A strict-correlation bound on the ground state of four electrons hopping on 10 sites of a kagome lattice

A finite lattice model has four spin-polarized electrons, at most one per site. Along two unit vectors at 60°, the sites are A (3,0), B (2,1), C (0,2), D (1,2), E (2,2), F (3,2), G (0,3), H (2,3), J (0,4), K (1,4):

      A
     B
  C D E F
   G   H
    J K

The softened Coulomb pair energy 200/√(r² + 1) is rounded to w = 141, 100, 89, 71, 63, 55, 53 at squared distances r² = 1, 3, 4, 7, 9, 12, 13. A trap 42r² around E gives the rounded site energies v = A 126, B 42, C 168, D 42, E 0, F 42, G 126, H 42, J 168, K 126. With n_i counting the particles on site i, the Hamiltonian is Ĥ = T + Σ v_i n_i + W, where W is the total repulsion and T hops with amplitude −t = −15 along the bonds AB, BD, BE, CD, CG, DE, DG, EF, EH, FH, GJ, HK, JK. E₀ is its lowest eigenvalue.

Bounds are rounded outwards (lower ones down, upper ones up). Gaps come from the printed numbers.

The pair energies are
    B   C   D   E   F   G   H   J   K
A 141  71  89 100  89  63  71  53  55
B     100 141 141 100  89  89  71  71
C         141  89  63 141  71  89  71
D             141  89 141 100 100  89
E                 141 100 141  89 100
F                      71 141  71  89
G                          89 141 100
H                             100 141
J                                 141

Upper bounds. Without hopping, the best configuration (list of occupied sites) is BDFH, with repulsion 141 + 100 + 89 + 89 + 100 + 141 = 660 and site energy 168, so E₀ ≤ 828. A trial vector from diagonalizing 210 states gives E₀ ≤ 768.84, with ⟨n⟩ = A 0.35, B 0.62, C 0.11, D 0.59, E 0.17, F 0.85, G 0.26, H 0.55, J 0.05, K 0.44 (rounding makes them total 3.99). Gaps are relative to the 59.16 that hopping gains.

Lower bounds. For any potential u, Ĥ = (T + Σ (v_i + u_i) n_i) + (W − Σ u_i n_i). The first part describes free fermions, and is at least the sum of its lowest filled levels, which are rounded down here. The second is classical, and is at least its minimum over the 210 configurations.
1. Take u = 0. The filled levels sum to −19.87 + 24.73 + 44.37 + 52.55 = 101.78. The classical minimum is 436, at ACFJ. So E₀ ≥ 537.78 (gap 391%).
2. Take u = −v, which leaves bare hopping. The filled levels sum to −44.32 − 28.20 − 22.68 − 11.13 = −106.33. The classical minimum is 660 + 168 = 828, at BDFH. So E₀ ≥ 721.67 (gap 80%).
3. Take the mean field of the trial occupations, Σ_{j≠i} w_ij ⟨n_j⟩, rounded and shifted: u = (8, 44, 35, 55, 172, 0, 38, 66, 46, 12). The filled levels sum to 36.02 + 67.77 + 100.23 + 103.39 = 307.41. The classical minimum is 491 − 261 = 230, at ACEJ. So E₀ ≥ 537.41 (gap 391%).
4. Maximize over u, which is Kohn–Sham theory with the strictly correlated functional, and round: u = (5, 84, 0, 94, 138, 74, 21, 92, 9, 19). The filled levels sum to 89.18 + 105.44 + 120.80 + 129.32 = 444.74. The classical minimum is 543 − 235 = 308, at ACEH (tied with ADFK, AEGH, BDFK, BEFJ, BEHJ and BFGH). So E₀ ≥ 752.74 (gap 27%).

Before u is rounded, mixtures of the free ground states and of the classical minima share one density, A 0.45, B 0.55, C 0.12, D 0.49, E 0.26, F 0.74, G 0.31, H 0.51, J 0.08, K 0.49 (uncertified). The determinant of the filled levels is itself a trial state, with energy at most 776.8. The gap of 16.10 has two sources: the trial vector lies 4.68 above step 4's sum of levels and 11.42 above its classical minimum. Eight of the vector's likeliest configurations are
configuration | repulsion W | Σu | W − Σu above its minimum | probability
BDFH | 141 + 100 + 89 + 89 + 100 + 141 = 660 | 344 | 8 | 0.141
BDFK | 141 + 100 + 71 + 89 + 89 + 89 = 579 | 271 | 0 | 0.138
BFGH | 100 + 89 + 89 + 71 + 141 + 89 = 579 | 271 | 0 | 0.105
ADFK | 89 + 89 + 55 + 89 + 89 + 89 = 500 | 192 | 0 | 0.090
ADFH | 89 + 89 + 71 + 89 + 100 + 141 = 579 | 265 | 6 | 0.089
BFGK | 100 + 89 + 71 + 71 + 89 + 100 = 520 | 198 | 14 | 0.049
BCFH | 100 + 100 + 89 + 63 + 71 + 141 = 564 | 250 | 6 | 0.038
AFGH | 89 + 63 + 71 + 71 + 141 + 89 = 524 | 192 | 24 | 0.027

Changing the hopping, with u optimized anew and each gap relative to that hopping's gain:
t | E₀ ≥, with u = 0 | E₀ ≥, best u | E₀ ≤ | gap
3 | 558.6 | 819.47 | 822.16 | 46%
8 | 551.4 | 794.06 | 803.43 | 38%
15 | 537.7 | 752.74 | 768.84 | 27%
30 | 490.6 | 657.50 | 678.56 | 14%
80 | 195.2 | 314.87 | 338.82 | 4.9%
300 | −1341.3 | −1236.98 | −1211.68 | 1.2%